An electron in a nanocrystal of tetrahedral symmetry with 20 facets

In nm, the crystal is cut out by x + y ≤ 8, x + y − z ≤ 9 and x + y + z ≤ 11, with their images under permutations of x, y and z and changes of two signs. Bound the lowest eigenvalue λ of the continuum −∇² with hard walls, and the confinement energy 38.1λ/m meV for an effective mass of m = 0.1 electron masses.

Bounds are rounded outwards (lower ones down, upper ones up). Gaps, percentages and energies in meV come from the printed bounds.

facet | copies | corners | area | distance from (0, 0, 0) | copies×area/distance
x + y = 8 | 12 | (8, 0, 0), (7, 1, −1), (1, 7, −1), (0, 8, 0), (3, 5, 3), (5, 3, 3) | 22√2 | 4√2 | 66
x + y − z = 9 | 4 | (1, 1, −7), (1, 7, −1), (7, 1, −1) | 18√3 | 3√3 | 24
x + y + z = 11 | 4 | (5, 3, 3), (3, 5, 3), (3, 3, 5) | 2√3 | 11√3/3 | 24/11

The volume is 704 + 216 + 88/3 = 2848/3, and a ball of that volume has a lower level (Faber–Krahn), so λ ≥ 0.2655. A trial state that is constant on scaled copies of the surface gives λ ≤ π²Σ(area/distance)/(3×volume) ≈ π²×92.182/(3×949.33), at most 0.3195.

The section at height z or −z has the area S = 128 − 4z² for 0 ≤ z ≤ 1, 143 − 18z − z² for 1 ≤ z ≤ 3, 182 − 40z + 2z² for 3 ≤ z ≤ 5, 207 − 50z + 3z² for 5 ≤ z ≤ 7 and 256 − 64z + 4z² for 7 ≤ z ≤ 8. By Faber–Krahn in the plane it costs at least V = (2.4048255…)²π/S, so the lowest level of −f″ + Vf is a lower bound. With each slab's least V, integrate −f″ + Vf = 0.238f downwards from f(8) = 0:

down to z | largest S | V ≥ | −f′/f
7.5 | 1.000 | 18.1 | 4.35
7 | 4.000 | 4.54 | 2.27
6.5 | 8.750 | 2.07 | 1.54
6 | 15.00 | 1.21 | 1.16
5.5 | 22.75 | 0.798 | 0.919
5 | 32.00 | 0.567 | 0.746
4.5 | 42.50 | 0.427 | 0.614
4 | 54.00 | 0.336 | 0.508
3.5 | 66.50 | 0.273 | 0.419
3 | 80.00 | 0.227 | 0.342
2.5 | 91.75 | 0.198 | 0.275
2 | 103.0 | 0.176 | 0.214
1.5 | 113.8 | 0.159 | 0.157
1 | 124.0 | 0.146 | 0.103
0.5 | 127.0 | 0.143 | 0.052
0 | 128.0 | 0.141 | 0.0032

With no node and f still growing at the middle, λ ≥ 0.238. Among states even under x ↔ y and x ↔ −y, Liu's Crouzeix–Raviart bound (12528 faces) puts the first two levels above 0.261 and 0.491. Given the second, Lehmann–Goerisch turns each Ritz upper bound into a lower one, here with polynomials on 76 tetrahedra:

degree | functions | lower | upper | gap/upper | time
2 | 96 | 0.274 | 0.288 | 4.9% | 20 ms
3 | 328 | 0.28147 | 0.28222 | 0.27% | 50 ms
4 | 784 | 0.28183 | 0.28199 | 0.057% | 0.1 s
6 | 2672 | 0.281914 | 0.281937 | 0.0082% | 0.6 s

With 0.281914 ≤ λ ≤ 0.281937, the energy is 107.409 to 107.418 meV, of which Faber–Krahn proves 94% and the slices 84%. The lowest level that is odd under x ↔ y lies in [0.56894, 0.56967], by the same method, so it is 109.34 to 109.64 meV higher.